Young-diagram inequalities for an SU(3) strip with four sites, one triangle and one pendant site per cell

For each n ∈ ℤ, the sites aₙ, bₙ, cₙ and dₙ have three states (colours), P swaps two sites, and

H = Σₙ [P(aₙ, bₙ) + P(aₙ, cₙ) + P(aₙ, aₙ₊₁) + P(bₙ, cₙ) + P(cₙ, dₙ)].

Bound the ground-state energy per cell, e, in exact rationals.

Bounds and percentage ranges are rounded outwards (lower ends down, upper ends up), but values after ≈ are rounded to the nearest. The gap and percentages come from the printed bounds.

Averaged over n, let x = ⟨P(aₙ, bₙ)⟩, y = ⟨P(aₙ, cₙ)⟩, z = ⟨P(aₙ, aₙ₊₁)⟩, u = ⟨P(bₙ, cₙ)⟩ and v = ⟨P(cₙ, dₙ)⟩, so that e = x + y + z + u + v. A block here is two groups of sites, with one coupling inside each and one between them. The sum P(A) of all swaps in a group equals Σ(column − row) over the boxes of its Young diagram, which has at most three rows and is written by row lengths. The swaps across are P(A; B) = P(A ∪ B) − P(A) − P(B), and α⊗β → γ gives the diagrams of A, B and A ∪ B. A block's lowest level is a linear inequality on the means, and a linear program combines these.

Single bonds give x ≥ −1, y ≥ −1, z ≥ −1, u ≥ −1 and v ≥ −1, so e ≥ −1 − 1 − 1 − 1 − 1 = −5. Such blocks of three gain nothing in x, y, z, u and v alone.

Blocks of four sites:
- P(a₁, b₂, a₃; a₂) is least for [21]⊗[1] → [211], at −2 − 0 = −2, so x + 2z ≥ −2 (the last optimum had −3).
- P(a₁, b₁, d₁; c₁) is least for [21]⊗[1] → [211], at −2 − 0 = −2, so y + u + v ≥ −2 (was −3).
Then e = (1/2)x + (1/2)(x + 2z) + (y + u + v) ≥ −1/2 − 1 − 2 = −7/2 = −3.5. An optimal point is x = −1, y = −1/2, z = −1/2, u = −3/4, v = −3/4.

Blocks of up to five sites:
- P(a₁, b₂, c₂, a₃; a₂) is least for [22]⊗[1] → [221], at −2 − 0 = −2, tied with [31]⊗[1] → [311], so x + y + 2z ≥ −2 (was −5/2).
- 2P(a₁, c₁; b₁) − P(a₁, c₁) is least for [11]⊗[1] → [111], at 2(−3 + 1) − (−1) = −3, tied with [2]⊗[1] → [21], so 2x − y + 2u ≥ −3.
Then e = (1/6)x + (1/2)(x + y + 2z) + (1/6)(2x − y + 2u) + (2/3)(y + u + v) + (1/3)v ≥ −1/6 − 1 − 1/2 − 4/3 − 1/3 = −10/3 ≈ −3.3333. An optimal point is x = −1, y = −1/3, z = −1/3, u = −2/3, v = −1. Such blocks of six gain nothing in x, y, z, u and v alone.

Bring in the uncoupled p = ⟨P(bₙ, dₙ)⟩, which must cancel in the end:
- P(a₁, d₁; b₁, c₁) is least for [11]⊗[2] → [211], at −2 + 1 − 1 = −2, tied with [2]⊗[11] → [211] and [2]⊗[2] → [22], so x + y + v + p ≥ −2.
- 2P(b₁, d₁; c₁) − P(b₁, d₁) is least for [11]⊗[1] → [111], at 2(−3 + 1) − (−1) = −3, tied with [2]⊗[1] → [21], so 2u + 2v − p ≥ −3.
Then e = (1/10)x + (1/2)(x + y + 2z) + (1/10)(2x − y + 2u) + (1/5)(x + y + v + p) + (2/5)(y + u + v) + (1/5)(2u + 2v − p) ≥ −1/10 − 1 − 3/10 − 2/5 − 4/5 − 3/5 = −16/5 = −3.2. An optimal point is x = −1, y = −3/5, z = −1/5, u = −4/5, v = −3/5, p = 1/5.

Bring in the uncoupled q = ⟨P(aₙ, dₙ)⟩, which must cancel in the end:
- P(a₁, b₁, c₁, d₁) is least in [211], at −1 − 2 + 1 = −2, so x + y + u + v + p + q ≥ −2.
- 2P(a₁, d₁; c₁) − P(a₁, d₁) is least for [11]⊗[1] → [111], at 2(−3 + 1) − (−1) = −3, tied with [2]⊗[1] → [21], so 2y + 2v − q ≥ −3.
Then e = (1/2)(x + y + 2z) + (1/6)(2x − y + 2u) + (1/6)(x + y + u + v + p + q) + (1/6)(y + u + v) + (1/6)(2y + 2v − q) + (1/6)(2u + 2v − p) ≥ −1 − 1/2 − 1/3 − 1/3 − 1/2 − 1/2 = −19/6 ≈ −3.1667. An optimal point is x = −2/3, y = −1/3, z = −1/2, u = −1, v = −2/3, p = −1/3, q = 1.

All two-group blocks of up to six among nine consecutive sites (ordered a₁, b₁, c₁, d₁, a₂, …), with 26 unknowns, stay at −19/6. The uncoupled p and q were picked with hindsight, by trying subsets of the means in this program's certificate.

From above, take products of antisymmetrized blocks. A swap is −1 inside one, and between blocks its mean is the chance of equal colours. Periods of 1, 2 and 3 cells were searched.
- Single sites, repeated every two cells: give colour 1 to a₁, d₁, b₂, d₂, colour 2 to b₁, a₂ and colour 3 to c₁, c₂. Then x = 0, y = 0, z = 0, u = 0 and v = 0, so e ≤ 0.
- Pairs, repeated every two cells: antisymmetrize b₁c₁ in colours {1, 2}, a₂b₂ in colours {1, 2} and c₂d₂ in colours {1, 3}; give colour 3 to a₁, d₁. Then x = (0 − 1)/2 = −1/2, y = (0 + 1/4)/2 = 1/8, z = 0, u = (−1 + 1/4)/2 = −3/8 and v = (0 − 1)/2 = −1/2, so e ≤ −5/4 = −1.25.
- Up to three sites, repeated every cell: antisymmetrize a₁b₁c₁ in a singlet; give colour 1 to d₁. Then x = −1, y = −1, z = 1/3, u = −1 and v = 1/3, so e ≤ −7/3 ≈ −2.3333.

Numerically, weighted clusters of 9 sites certify e ≥ −2.997 (0.4 s for the best cluster tried), and a matrix-product state of bond dimension 32 certifies e ≤ −2.861 (3 s). The gap between the rational bounds −19/6 and −7/3 is 0.833, about 18% of the best upper bound's depth below the infinite-temperature energy of 5/3. By the numerical bounds, the rational lower bound's own error is 20 to 37% of that gap.

The matrix-product state has x = −0.897, y = −0.671, z = −0.046, u = −0.841, v = −0.406, p = 0.361 and q = 0.592 (uncertified). Its excess over −19/6, which includes its own error, is the sum of each inequality's slack times its multiplier:

inequality | slack | multiplier | product
x + y + 2z ≥ −2 | 0.340 | 1/2 | 0.170
2x − y + 2u ≥ −3 | 0.195 | 1/6 | 0.033
x + y + u + v + p + q ≥ −2 | 0.138 | 1/6 | 0.023
y + u + v ≥ −2 | 0.082 | 1/6 | 0.014
2y + 2v − q ≥ −3 | 0.254 | 1/6 | 0.042
2u + 2v − p ≥ −3 | 0.145 | 1/6 | 0.024

These products, from the rounded means, add up to 0.306.

With coupling J on the v bonds, e = x + y + z + u + Jv. Leaving out the uncoupled pairs, the inequalities above give:

J | optimal x, y, z, u, v | e ≥
0 to 2/3 | −1, −1, 0, −1, 0 | −3
2/3 to 4 | −1, −1/3, −1/3, −2/3, −1 | −7/3 − J